13 + 4 unequal charges on the sphere S² with the logarithmic repulsion −ln r

17 classical particles lie on the unit sphere in ℝ³: 13 of kind A with charge q = 1 and 4 of kind B with charge q = 2. A pair at chord distance r has the energy qq′ times −ln r. Enclose the lowest total energy E₀.

Bounds are rounded outwards (lower ones down, upper ones up). Unless stated otherwise, gaps come from the printed bounds, and shares of the gap are rounded so that they add up.

With t = x·y = 1 − r²/2, two unit charges have f(t) = −½ ln(2 − 2t). The zonal polynomials of S² are P₁ = t, P₂ = (3t² − 1)/2, P₃ = (5t³ − 3t)/2, P₄ = (35t⁴ − 30t² + 3)/8, … By the addition theorem, Σ_ij z_i z_j P_k(t_ij) ≥ 0 for any weights z.

First take z = q. Then any h = Σ c_k P_k ≤ f with c₁, c₂, … ≥ 0 gives E₀ ≥ [441c₀ − 29h(1)]/2, as Σq = 21 and Σq² = 29. That is the Delsarte–Yudin problem for M = 441/29 ≈ 15.207 equal particles. If their low multipoles vanished, a particle's partners would have Σ t^j = M⟨t^j⟩ − 1, with the uniform average ⟨t^j⟩, that is −1, 4.069, −1, 2.0414, −1, 1.1724, … The best h of degree m touches f at the nodes t of their Gauss or Radau rule, with weights w, and proves 14.5 Σ w f. The table uses the unrounded t and w.
m | t (w) | f(t) | lower bound
1 | −0.070 (14.21) | −0.3806 | −78.5
2 | −1 (3.49), 0.232 (10.72) | −0.6931, −0.2143 | −68.39
3 | −0.620 (6.85), 0.442 (7.36) | −0.5878, −0.05521 | −64.29
4 | −1 (1.46), −0.383 (6.85), 0.522 (5.9) | −0.6931, −0.5087, 0.02278 | −63.235
5 | −0.832 (3.19), −0.208 (5.85), 0.557 (5.16) | −0.6494, −0.4412, 0.06096 | −62.946

A single h touches f at the same t for all pairs, whatever their charges. Instead give pairs of the kinds a and b their own h_ab = c_ab + Σ G_k[a, b] P_k ≤ f. If the matrices G_k are positive semidefinite, each multipole term T_k = ½ Σ_ij q_i q_j G_k[a_i, a_j] P_k(t_ij) is nonnegative, and E is a constant plus Σ_pairs qq′(f − h_ab) + Σ T_k. A certificate of degree 4, checked in interval arithmetic, is
h_AA = −0.23156 + 0.6536 P₁ + 0.2722 P₂ + 0.1207 P₃ + 0.0405 P₄
h_AB = −0.23765 + 0.6298 P₁ + 0.2424 P₂ + 0.0919 P₃ + 0.0238 P₄
h_BB = −0.24575 + 0.6069 P₁ + 0.2159 P₂ + 0.0704 P₃ + 0.014 P₄
The G_k pass an exact positivity test, with determinants 2.2×10⁻⁵, 1.0×10⁻⁵, 5.2×10⁻⁵, 5.6×10⁻⁷. The constant is qq′c_ab for each pair, less ½q² Σ_k G_k[a, a] for each particle:
E₀ ≥ 78 × (−0.23156) + 104 × (−0.23765) + 24 × (−0.24575) − 6.5 × 1.087 − 8 × 0.9072 = −62.99838.

Semidefinite programs give the best certificates. The middle columns are the dual optimum's nearest shell with at least 0.05 partners, as t (partners), and are uncertified.
degree | A around A | A around B | B around B | lower bound | seconds
1 | −0.03 (12) | −0.084 (13) | −0.141 (3) | −78.4 | 0.06
2 | 0.289 (9.46) | 0.211 (9.07) | 0.125 (2.71) | −68.29 | 0.1
4 | 0.611 (5) | 0.476 (5.18) | 0.333 (1.78) | −62.991 | 0.2
5 | 0.669 (3.91) | 0.497 (5.08) | 0.325 (1.62) | −62.609 | 0.2
7 | 0.669 (3.84) | 0.531 (4.35) | 0.364 (1.57) | −62.5154 | 0.3
12 | 0.673 (3.55) | 0.528 (4.96) | 0.366 (1.1) | −62.5112 | 0.6
20 | 0.673 (3.54) | 0.528 (4.96) | 0.366 (1.1) | −62.5110 | 1.2

The best of 800 numerical descents (point group C2v) has its nearest pairs in these ranges (up to four in a row).
pairs | t (partners) | energy of all such pairs
A around A | 0.71 to 0.6 (3.54), 0.18 (0.31), 0.09 to −0.06 (2.92), −0.12 (0.31) | −21.9119
A around B | 0.54 to 0.51 (5), −0.1 to −0.22 (5), −0.56 (1), −0.77 to −0.81 (2) | −30.6246
B around B | 0.39 (1), −0.3 (1), −0.91 (1) | −9.9600
So −62.5110 ≤ E₀ ≤ −62.4965. Relative to the correlation energy (the 22.71 saved over random positions), the gap is 2.0% with a single h of degree 5, and with matrices 70% at degree 1, 26% at 2, 2.2% at 4, 0.50% at 5, 0.083% at 7, 0.065% at 12 and 0.064% at 20.

From unrounded values, the last gap comes from f − h on AA pairs (33%), T₇ (19%), T₅ (9%), T₆ (7%) and other terms, each no larger (32% in all). In the degree-20 certificate, the top eigenvectors of G₁, G₂, …, times the charges, weight a B 1.9, 1.7, 1.4, 0.98, 0.43 times as much as an A, against the charge ratio 2.